The electron repulsion of chlorine monofluoride from energy bounds alone

Chlorine monofluoride, ClF, has a bond of 1.64 Å, with z pointing from Cl to F. Ĥ is the Coulomb Hamiltonian of 10 electrons (16 more are frozen) in 8 orbitals: 2π⁴ 7σ² 3π⁴ of Hartree–Fock (RHF) in cc-pVTZ, and the span of their 3 most occupied MP2 natural virtuals. Its rounded integrals define a finite-basis problem, not the continuum one. Energies are in mEh, with totals counted from E(RHF) = −558.900 Eh. The Fock levels are 2π −720 (87% on F), 7σ −694 (60% on F), 3π −493 (87% on Cl), 8σ 254 (64% on Cl) and 4π 1057. Percentages are uncertified weights of orbitals on atoms and, below, of vectors in excitations i → a of the RHF determinant (only the largest are listed).

ψ is the lowest of 326 ¹A₁ states (in C₂v), and A is the electron repulsion, Σ1/r_ij over pairs of the 10 active electrons (in Eh). Operators are projected on these states. Enclose ⟨A⟩ in ψ from the concavity of the lowest energy of Ĥ + λA, using a sharp floor under the second level and these trial states, found anew at each λ in fixed orbitals: configuration interaction truncated by excitation rank. Bounds are rounded outwards. Widths are taken from the printed bounds; other table entries, intermediate steps and diagnostics use unrounded values.

As exceptions, the worked example's bounds on ⟨A⟩, its δ, each λ* and ratios quoted in the text come from the printed numbers. The Ritz bound U is rounded up, and Temple's L down.

The RHF value is 20.8. A's spectrum lies between A₋ = 17.5 and A₊ = 29.5. With ψ as a trial state, the lowest ¹A₁ level of Ĥ + λ(A − 20.8) obeys E₀(λ) ≤ E₀(0) + λ(⟨A⟩ − 20.8). So ⟨A⟩ is enclosed by a Ritz bound U ≥ E₀(0) and Temple's L = E − σ²/(β − E) ≤ E₀(±λ), where E and σ are a trial state's mean energy and spread. β is the second level (at λ = 0, 55% 3π² → 8σ²) rounded down, and is proved by an untimed Cholesky factorization after lifting the lowest state. λ is in mEh per Eh.

CISDT (127 functions) has U = −86.0. At λ = 100, L = −119.71 − 136.67²/(582 + 119.71) ≈ −146.4, so ⟨A⟩ ≥ 20.8 + (−146.4 + 86.0)/100 ≈ 20.19. At λ = −100, L = −88.61 − 66.878²/(484 + 88.61) ≈ −96.5, so ⟨A⟩ ≤ 20.8 + (−86.0 + 96.5)/100 ≈ 20.91.
λ | E | σ | β | L | ⟨A⟩
−500 | −608.5 | 30.1 | −474 | −615.3 | ≤ 21.86
−200 | −133.7 | 32.6 | 357 | −135.9 | ≤ 21.05
−100 | −88.6 | 66.9 | 484 | −96.5 | ≤ 20.91
−50 | −82.4 | 89.0 | 525 | −95.5 | ≤ 20.99
−20 | −83.5 | 101 | 545 | −99.8 | ≤ 21.49
0 | −86.1 | 109 | 556 | −104.5 | –
20 | −90.1 | 116 | 566 | −110.5 | ≥ 19.57
50 | −98.7 | 125 | 578 | −121.8 | ≥ 20.08
100 | −119.7 | 137 | 582 | −146.4 | ≥ 20.19
200 | −184.4 | 148 | 544 | −214.4 | ≥ 20.15
500 | −521.0 | 127 | 282 | −541.1 | ≥ 19.88

Summed over excited states, the uncertified curvature −E₀″(0) is χ = 2×0.366²/683 (83% 7σ → 8σ) + 2×0.364²/1284 (64% 3π → 4π) + 2×1.17²/1601 (42% 2π → 4π) + 2×0.951²/1641 (56% 7σ 3π → 8σ 4π) + … ≈ 0.00358. If the uncertainty δ = U − L(0) = 18.5 and χ stayed constant, ±λ would give a width of 2δ/λ + χλ, which is least, 0.73, at λ* = √(37.0/0.00358) ≈ 100. Of the actual 0.72, rounding aside, about 51% comes from curvature, 42% from the errors of L and the rest from the error of U. Upper bounds E cannot replace L: doing so at λ = ±5 would claim [20.6261, 20.6442], and miss the true 20.6199.

For each trial space, trying round λ in a range set by λ*, the excitation gap and A's spread, and with the width in units of 0.197, the distance from RHF's 20.817 to the uncertified true 20.620:
trial | dimension | ms each | δ | λ* | best λ tried | lower | upper | width
RHF | 1 | <0.1 | 420 | 480 | ±200 | A₋ | 25.1 | 39
CISD | 43 | 0.2 | 28 | 130 | ±100 | 20.1 | 21.3 | 6.1
CISDT | 127 | 0.5 | 18 | 100 | ±100 | 20.19 | 20.91 | 3.7
CISDTQ | 249 | 2 | 1.0 | 24 | ±20 | 20.53 | 20.72 | 0.96
CISDTQ5 | 308 | 2 | 0.076 | 6.5 | ±5 | 20.594 | 20.644 | 0.25

From CISDT to CISDTQ5, δ shrinks 240-fold and the width 14-fold. The RHF value, 20.8173, is first excluded by CISDTQ, and CISDTQ5 proves that correlation in this space lowers ⟨A⟩ by 0.173 to 0.224 Eh.

Varying Cl–F, with new orbitals but λ kept near its best value above, CISDTQ5 gives:
Cl–F | RHF value | β − U | δ | λ | lower | upper
1.40 Å | 21.37 | 819 | 0.031 | ±5 | 21.197 | 21.226
1.64 Å | 20.82 | 645 | 0.076 | ±5 | 20.594 | 20.644
1.90 Å | 20.07 | 387 | 0.24 | ±10 | 19.785 | 19.872
2.20 Å | 19.26 | 197 | 0.93 | ±20 | 18.86 | 19.04
2.60 Å | 18.39 | 81 | 4.5 | ±50 | 17.80 | 18.15

So ⟨A⟩ falls at each step from 1.40 Å to 2.60 Å.